A one-dimensional mixture of two Bose gases with contact repulsion

Spinless particles fill an infinite line, with ħ = 1, total density 1 and pair potentials λc δ(x − x′). We bound the ground-state energy per particle, E, at λ = 0.02, 0.2, 0.5 and 5.

Species | Density | Mass | c with A | c with B
A (boson) | 0.7 | 1 | 8 | 2
B (boson) | 0.3 | 1 | 2 | 4

Bounds on E and e(γ) are rounded outwards (lower ones down, upper ones up). Gaps come from the printed numbers.

A Lieb–Liniger gas of density n, inverse mass μ and coupling g has the energy density μn³e(γ)/2, with γ = g/(μn). Here e rises from γ at weak coupling to π²/3, and is enclosed from its integral equation, at the unrounded γ. The lowest state of any symmetry is bosonic, so this is a lower bound for any set of species that share μ and g. Split H into such pieces, where the μ's of those that hold a species add to at most its 1/mass, and the g's of those that hold a pair to at most its λc. The pieces' energies add to a lower bound.

λ | Piece | n | μ | g | γ | e(γ) ≥ | Energy
0.02 | AB | 1 | 0.33 | 0.04 | 0.121 | 0.10425 | 0.017201
0.02 | A | 0.7 | 0.67 | 0.12 | 0.256 | 0.20515 | 0.023573
0.02 | B | 0.3 | 0.67 | 0.04 | 0.199 | 0.16388 | 0.001482
So E ≥ 0.04225.
0.2 | AB | 1 | 0.36 | 0.4 | 1.11 | 0.6923 | 0.12461
0.2 | A | 0.7 | 0.64 | 1.2 | 2.68 | 1.264 | 0.13874
0.2 | B | 0.3 | 0.64 | 0.4 | 2.08 | 1.078 | 0.00931
So E ≥ 0.2726.
0.5 | AB | 1 | 0.4 | 1 | 2.50 | 1.211 | 0.2422
0.5 | A | 0.7 | 0.6 | 3 | 7.14 | 2.058 | 0.2118
0.5 | B | 0.3 | 0.6 | 1 | 5.56 | 1.855 | 0.0150
So E ≥ 0.469.
5 | AB | 1 | 1 | 10 | 10.0 | 2.310 | 1.1550
So E ≥ 1.155. Unused coupling: AA 30, BB 10.

From above, a group of species shares one Lieb–Liniger wavefunction, with μ averaged over its particles and g over its pairs. Groups that overlap are independent, and add the mean field λc n n′ for each two of their species.

λ | Group | n | μ | g | γ | e(γ) ≤ | Energy
0.02 | A | 0.7 | 1 | 0.16 | 0.229 | 0.18557 | 0.031825
0.02 | B | 0.3 | 1 | 0.08 | 0.267 | 0.21282 | 0.002873
Mean field adds 0.008400, so E ≤ 0.04310.
0.2 | A | 0.7 | 1 | 1.6 | 2.29 | 1.1456 | 0.19647
0.2 | B | 0.3 | 1 | 0.8 | 2.67 | 1.2609 | 0.01702
Mean field adds 0.08400, so E ≤ 0.2975.
0.5 | A | 0.7 | 1 | 4 | 5.71 | 1.879 | 0.3222
0.5 | B | 0.3 | 1 | 2 | 6.67 | 2.004 | 0.0271
Mean field adds 0.2100, so E ≤ 0.560.
5 | AB | 1 | 1 | 25.6 | 25.6 | 2.834 | 1.4170
So E ≤ 1.417.

Method | λ = 0.02 | λ = 0.2 | λ = 0.5 | λ = 5
E ≥, pieces of one species (0.02 s per λ) | 0.03469 | 0.2134 | 0.349 | 0.568
E ≥, pieces of up to two species (0.03 s) | 0.04225 | 0.2726 | 0.469 | 1.155
E ≤, all independent | 0.04310 | 0.2975 | 0.560 | 2.669
E ≤, one group | 0.04459 | 0.3255 | 0.615 | 1.417
E ≤, all apart | 0.05649 | 0.3889 | 0.701 | 1.452
E ≤, best grouping | 0.04310 | 0.2975 | 0.560 | 1.417
best gap/upper bound | 2.0% | 8.4% | 16% | 18%